Exactly solvable pieces for the spin-1 Heisenberg model on a 1/4-depleted kagome lattice, J = (1, 1, 1/2, 2/3)

Spins 1 sit on an infinite kagome lattice with 1/4 of its sites removed. Its 2D cell has nine sites (A1 to A3, B1 to B6), and A2(0,−1) is A2 shifted by (0,−1) cells. Each cell's 15 bonds form four symmetry classes:
class 1, J₁ = 1: B1–B2, B3–B5, B4–B6 (making dimers)
class 2, J₂ = 1: A1–B4, A1–B6, A2–B3, A2–B5, A3–B1, A3–B2 (making three-site paths)
class 3, J₃ = 1/2: B1–B4, B2–B3, B5–B6 (making dimers)
class 4, J₄ = 2/3: A1–A2(0,−1), A1–A3(1,−1), A2–A3(1,0) (making triangles)
H = Σ J Sᵢ·Sⱼ counts each bond once, with ħ = 1. Bound the ground-state energy per site, e.

Decimal bounds are rounded outwards (lower ones down, upper ones up). Gaps and percentages come from the printed numbers.

Let cₖ be the mean of ⟨S·S⟩ over class k. The classes have 1/3, 2/3, 1/3 and 1/3 bonds per site, so e = (1/3)c₁ + (2/3)c₂ + (1/6)c₃ + (2/9)c₄. An operator inequality on a small piece, averaged over its symmetry copies, constrains c₁, c₂, c₃ and c₄ in any state. Minimizing e under such constraints gives a lower bound. A piece's sites are numbered as listed, and a sum of spins shares its letter with its quantum number.

Single bonds allow −2 ≤ c₁, c₂, c₃, c₄ ≤ 1, so e ≥ −25/9, with the optimum c = (−2, −2, −2, −2).

Stars.
(a) On the two-arm star {B1, A3, B2}, K = S₂+S₃ and T = S₁+K give S₁·K = (1/2)T(T+1) − (1/2)K(K+1) − 1, with minimum −3 at (K, T) = (2, 1) (next −2 at (1, 0), then −1 at (1, 1) and (2, 2)). Its bonds 1–3 (class 1) and 1–2 (class 2) give c₁ + c₂ ≥ −3, which the last optimum's −4 violates.
(b) On the three-arm star {A1, B4, B6, A2(0,−1)}, K = S₂+S₃+S₄ and T = S₁+K give S₁·K = (1/2)T(T+1) − (1/2)K(K+1) − 1, with minimum −4 at (K, T) = (3, 2) (next −3 at (2, 1), then −2 at (1, 0)). Its bonds 1–2, 1–3 (class 2) and 1–4 (class 4) give 2c₂ + c₄ ≥ −4, which the last optimum's −6 violates.
(c) The three-arm star {B1, A3, B2, B4} has the levels of (b). Its bonds 1–3 (class 1), 1–2 (class 2) and 1–4 (class 3) give c₁ + c₂ + c₃ ≥ −4, which the last optimum's −6 violates.
(d) On the four-arm star {A1, B4, B6, A2(0,−1), A3(1,−1)}, K = S₂+S₃+S₄+S₅ and T = S₁+K give S₁·K = (1/2)T(T+1) − (1/2)K(K+1) − 1, with minimum −5 at (K, T) = (4, 3) (next −4 at (3, 2), then −3 at (2, 1)). Its bonds 1–2, 1–3 (class 2) and 1–4, 1–5 (class 4) give 2c₂ + 2c₄ ≥ −5, which the last optimum's −8 violates.
By (a), (b), (c) and (d), e = (1/6)(c₁ + c₂) + (1/9)(2c₂ + c₄) + (1/6)(c₁ + c₂ + c₃) + (1/18)(2c₂ + 2c₄) ≥ −1/2 − 4/9 − 2/3 − 5/18 = −17/9, now at c = (−3/2, −3/2, −1, −1).

Simplices.
(e) On the triangle {A1, A2(0,−1), A3(1,−1)}, T = S₁+S₂+S₃ gives S₁·S₂ + S₁·S₃ + S₂·S₃ = (1/2)T(T+1) − 3, with minimum −3 at T = 0 (next −2 at 1, then 0 at 2). Its three bonds of class 4 give 3c₄ ≥ −3, which the last optimum's −3 just meets.
(f) The triangle {A1, B4, B6} has the levels of (e). Its bonds 2–3 (class 1) and 1–2, 1–3 (class 2) give c₁ + 2c₂ ≥ −3, which the last optimum's −9/2 violates.
By c₃ ≥ −2, (e) and (f), e = (1/6)c₃ + (2/27)(3c₄) + (1/3)(c₁ + 2c₂) ≥ −1/3 − 2/9 − 1 = −14/9, now at c = (−1, −1, −2, −1).

Pieces with weighted inner bonds.
(g) On the triangle {A1, B4, B6}, K = S₂+S₃ and T = S₁+K give S₁·K + 2S₂·S₃ = (1/2)T(T+1) + (1/2)K(K+1) − 5, with minimum −4 at (K, T) = (0, 1) and (1, 0) (next −3 at (1, 1), then −1 at (1, 2) and (2, 1)). Its bonds 2–3 (class 1) and 1–2, 1–3 (class 2), counted with their weights, give 2c₁ + 2c₂ ≥ −4, which the last optimum's −4 just meets.
(h) On the tailed triangle {B1, B4, A3, B2}, K = S₃+S₄, L = S₂+K and T = S₁+L give S₁·L + S₃·S₄ = (1/2)T(T+1) − (1/2)L(L+1) + (1/2)K(K+1) − 3, with minimum −4 at (K, L, T) = (0, 1, 0) and (1, 2, 1) (next −3). Its bonds 1–4 (class 1), 1–3, 3–4 (class 2) and 1–2 (class 3) give c₁ + 2c₂ + c₃ ≥ −4, which the last optimum's −5 violates.
(i) On the bow tie {A1, B4, B6, A2(0,−1), A3(1,−1)}, K = S₂+S₃, L = S₄+S₅, M = K+L and T = S₁+M give 2S₁·M + S₄·S₅ + S₂·S₃ = T(T+1) − M(M+1) + (1/2)L(L+1) + (1/2)K(K+1) − 6, with minimum −8 at (K, L, M, T) = (1, 1, 2, 1), (1, 2, 3, 2) and (2, 2, 4, 3) (next −7 at (0, 1, 1, 0) and (0, 2, 2, 1)), up to swapping like groups of sites. Its bonds 2–3 (class 1), 1–2, 1–3 (class 2) and 1–4, 1–5, 4–5 (class 4), counted with their weights, give c₁ + 4c₂ + 5c₄ ≥ −8, which the last optimum's −10 violates.
By (f), (g), (h) and (i), e = (1/30)(c₁ + 2c₂) + (2/45)(2c₁ + 2c₂) + (1/6)(c₁ + 2c₂ + c₃) + (2/45)(c₁ + 4c₂ + 5c₄) ≥ −1/10 − 8/45 − 2/3 − 16/45 = −13/10, now at c = (−1, −1, −1, −3/5).

Trial states give upper bounds.
Point the spins in a plane, with A1 at 0°, A2 at 40°, A3 at 200°, B1 at 75°, B2 at 325°, B3 at 155°, B4 at 245°, B5 at 285°, B6 at 115°, and turn them by 320° and 280° per cell along the two axes. Then c₁ = (1/3)cos 110° + (2/3)cos 130°, c₂ = (2/3)cos 115° + (1/3)cos 125°, c₃ = cos 170° and c₄ = cos 120°, so e ≤ −0.7713.
Or isolate the triangles {A1, B4, B6}, {A2, B3, B5} and {A3, B1, B2}, repeated in every cell. Rotation-averaged ground states make all other bonds vanish. On {A1, B4, B6}, the levels are those of (e). So e ≤ (−3 × 3)/9 = −1.

Each row keeps the pieces above it, except in the last column. Gaps run from the exact fractions above to the −1 of the product of pieces, relative to its magnitude.
pieces added | inequalities kept for these pieces (the strongest for each left side) | e ≥ | gap | e ≥ from these and single bonds
single bonds | 8 | −2.7778 | 178% | −2.7778
stars | 9 | −1.8889 | 89% | −1.8889
simplices | 2 | −1.5556 | 56% | −1.5556
pieces with weighted inner bonds | 37 | −1.3000 | 30% | −1.3000
The last column also rests on:
  c₁ + 3c₂ ≥ −4, from weights 2 (2–3) and 1 (1–2, 1–3) on the triangle {B1, A3, B2}
  for pieces with weighted inner bonds, e = (19/360)(2c₁ + 2c₂) + (1/60)(c₁ + 3c₂) + (1/6)(c₁ + 2c₂ + c₃) + (2/45)(c₁ + 4c₂ + 5c₄) ≥ −19/90 − 1/15 − 2/3 − 16/45 = −13/10
Of the inequalities kept in all rows together, 38 aren't printed above, as no bound in the table needs them.

So −1.3000 ≤ e ≤ −1.0000. With e ≤ −1, single bonds and the lettered inequalities force c₂ ≤ 0.334; c₃ ≤ 0.800; −1.000 ≤ c₄ ≤ 0.750.

Varying J₃ alone also uses:
  2c₁ + 3c₂ + 2c₃ ≥ −7, from weights 2 (1–2, 1–3, 1–4) and 1 (3–4) on the tailed triangle {B1, B4, A3, B2}
The bound is then a broken line:
J₃ | optimal c | e ≥
0 to 13/15 | (−1, −1, −1, −3/5) | −17/15 − (1/3)J₃
13/15 to 2 | (0, −1, −2, −4/5) | −38/45 − (2/3)J₃